Lehmann's bounds on three ¹A₁ levels of two electrons on three charges 3/2 (isosceles triangle with apex angle 90°, R = 2 bohr)

Two electrons move in the continuum around fixed point charges: X(1) and X(3) are each a distance R from X(2), at an angle of 90°, where R = 2. In atomic units Ĥ = h₁ + h₂ + 1/r₁₂, with h = −∇²/2 − (3/2)/r_X(1) − (3/2)/r_X(2) − (3/2)/r_X(3). Energies omit the Coulomb energy among the centres, 2·(9/4)/2 + (9/4)/2.828 ≈ 3.05. The point group is C2v, with X(1) at (0, 1.41, −0.47), X(2) at (0, 0, 0.94) and X(3) at (0, −1.41, −0.47). In the sector ¹A₁ (totally symmetric), the levels are E₀ ≤ E₁ ≤ …, with each multiplet counted once. Enclose the lowest few together.

Energy bounds are rounded outwards (lower ones and ρ down, upper ones up), and certified gaps are rounded up. Heights above E₀ and their percentages come from the printed bounds.

The states of h below −0.516 are counted by the eigenvalues above 1 of its Birman–Schwinger kernel. Expanding that in 1518 Sturmians, with a bound on the rest, shows that eigenvalue number 29 is at most 0.965, so there are only 28: 12×a₁ + 7×b₂ + 6×b₁ + 3×a₂. Gaussian orbitals |i⟩ approximate those, and 2×b₁ + 5×a₁ + 3×b₂ + a₂ more allow for correlation. Bounds on their residuals prove h ≥ Σ eᵢ|i⟩⟨i| − 0.516(1 − P), where P projects on all 39. These are the main ones used below, with their radius about the centre of charge, their mean inverse distance from each kind of centre (which shows where they sit) and their e:

orbital | √⟨r²⟩ | ⟨1/r_X(1)⟩ | ⟨1/r_X(2)⟩ | e
1a₁ | 1.35 | 0.70 | 1.16 | −2.8046
1b₂ | 1.75 | 1.00 | 0.52 | −2.3085
2a₁ | 1.69 | 0.76 | 1.05 | −2.1260
3a₁ | 2.4 | 0.54 | 0.50 | −1.3201
4a₁ | 2.9 | 0.42 | 0.41 | −1.1588
5a₁ | 2.9 | 0.40 | 0.49 | −0.9969

Without repulsion a configuration has its bare energy, the sum of its e. A state with an electron outside P is only known to lie above −2.8046 − 0.516 = −3.3206, a ceiling on every bound from these orbitals. Bazley's projection restores part of the repulsion: by Cauchy–Schwarz, 1/r₁₂ is at least the operator that is (Q r₁₂ Q)⁻¹ on a set Q of configurations and 0 elsewhere, so that replacement lowers every level.

Alone in Q, a configuration is lifted by 1/⟨r₁₂⟩, which is less than its true ⟨1/r₁₂⟩, while the others stay at their bare energies. The lowest few are:

sector | configuration | bare | ⟨r₁₂⟩ | bare + 1/⟨r₁₂⟩ | ⟨1/r₁₂⟩
¹A₁ | (1a₁)² | −2.8046 − 2.8046 = −5.6092 | 1.698 | −5.02 | 0.781
¹A₁ | 1a₁ 2a₁ | −2.8046 − 2.1260 = −4.9306 | 1.677 | −4.33 | 0.870
¹A₁ | (1b₂)² | −2.3085 − 2.3085 = −4.6170 | 2.160 | −4.15 | 0.706
¹A₁ | (2a₁)² | −2.1260 − 2.1260 = −4.2520 | 2.174 | −3.79 | 0.655
¹A₁ | 1a₁ 3a₁ | −2.8046 − 1.3201 = −4.1247 | 2.445 | −3.72 | 0.555
¹A₁ | 1a₁ 4a₁ | −2.8046 − 1.1588 = −3.9634 | 3.033 | −3.63 | 0.426
¹A₁ | 1a₁ 5a₁ | −2.8046 − 0.9969 = −3.8015 | 2.985 | −3.47 | 0.443

That projection supplies a ρ ≤ Eₙ. Take the lowest n Ritz functions ψ of K correlated Gaussians, with upper bounds λ and residuals r = (Ĥ − λ)ψ. If their matrix of (Ĥ − x)(Ĥ − ρ) has k negative eigenvalues, then at least k levels lie between x and ρ, so Eₙ₋ₖ > x. That is Lehmann's bound. Even with half its kinetic energy, h is certified to stay above −4.1. So with T the electrons' kinetic energy and any s > 0, Ĥ + c ≥ (T + s)/2 for c = 8.2 + s/2. Dividing the product by Ĥ + c gives a weighted bound, in which (ρ + c)μ takes the place of ‖r‖² when x is near λ, for a certified μ ≥ 2⟨r|(T + s)⁻¹|r⟩. For comparison, "one by one" estimates the gap from applying that to single functions from the top down, each taking as its ρ the better of the result for the level above and Bazley's bound on it.

¹A₁ has 17·18/2 (a₁⊗a₁) + 10·11/2 (b₂⊗b₂) + 8·9/2 (b₁⊗b₁) + 4·5/2 (a₂⊗a₂) = 254 configurations. With Q made from the lowest orbitals:

orbitals | size of Q | E₀ ≥ | E₁ ≥ | E₂ ≥ | E₃ ≥
1 | 1 | −5.0204 | −4.9306 | −4.6170 | −4.2520
2 | 2 | −5.0104 | −4.9306 | −4.2520 | −4.1247
3 | 4 | −4.9980 | −4.3311 | −4.1247 | −4.0289
4 | 5 | −4.9957 | −4.3309 | −4.1247 | −4.0288
6 | 10 | −4.9882 | −4.3249 | −4.0226 | −3.9634
9 | 20 | −4.9816 | −4.3198 | −4.0149 | −3.7154
13 | 34 | −4.9787 | −4.3118 | −4.0058 | −3.7028
28 | 133 | −4.9745 | −4.3060 | −3.9974 | −3.6934
33 | 184 | −4.9657 | −4.3001 | −3.9893 | −3.6806
39 | 254 | −4.9565 | −4.2821 | −3.9635 | −3.6615

Take n = 3, ρ = −3.662, s = 2 and c = 9.2. In brackets is each Ritz value's gap to its weighted lower bound, with both rounded outwards:

K | λ₀ | λ₁ | λ₂ | seconds
12 | −4.908 (0.330) | −4.226 (0.942) | −3.879 (0.816) | 0.9
24 | −4.929 (0.074) | −4.248 (0.212) | −3.908 (0.464) | 1.9
48 | −4.935 (0.018) | −4.255 (0.031) | −3.920 (0.125) | 4.8
96 | −4.9367 (0.0027) | −4.2565 (0.0066) | −3.923 (0.021) | 15
192 | −4.93700 (0.00035) | −4.25679 (0.00092) | −3.9233 (0.0031) | 50
384 | −4.937028 (0.000042) | −4.25683 (0.00012) | −3.92342 (0.00045) | 190

At K = 384, the certified gaps compare with the estimates from the matrix's diagonal alone:

level | ‖r‖²/(ρ − λ) | unweighted gap | μ(ρ + c)/(ρ − λ) | weighted gap | one by one
E₀ | 0.0600/1.275028 ≈ 0.047 | 0.048 | 9.43×10⁻⁶·5.538/1.275028 ≈ 4.1×10⁻⁵ | 0.000042 | 6.9×10⁻⁵
E₁ | 0.0673/0.59483 ≈ 0.11 | 0.12 | 1.21×10⁻⁵·5.538/0.59483 ≈ 0.00011 | 0.00012 | 0.00019
E₂ | 0.0631/0.26142 ≈ 0.24 | 0.25 | 2.09×10⁻⁵·5.538/0.26142 ≈ 0.00044 | 0.00045 | 0.00044

level | leading configurations (uncertified) | best enclosure | height above E₀
E₀ | (1a₁)² 91% | [−4.937070, −4.937028] | —
E₁ | 1a₁ 2a₁ 57%, (1b₂)² 28% | [−4.25695, −4.25683] | [0.680078, 0.680240] (±0.012%)
E₂ | (1b₂)² 49%, 1a₁ 2a₁ 30% | [−3.92387, −3.92342] | [1.013158, 1.013650] (±0.024%)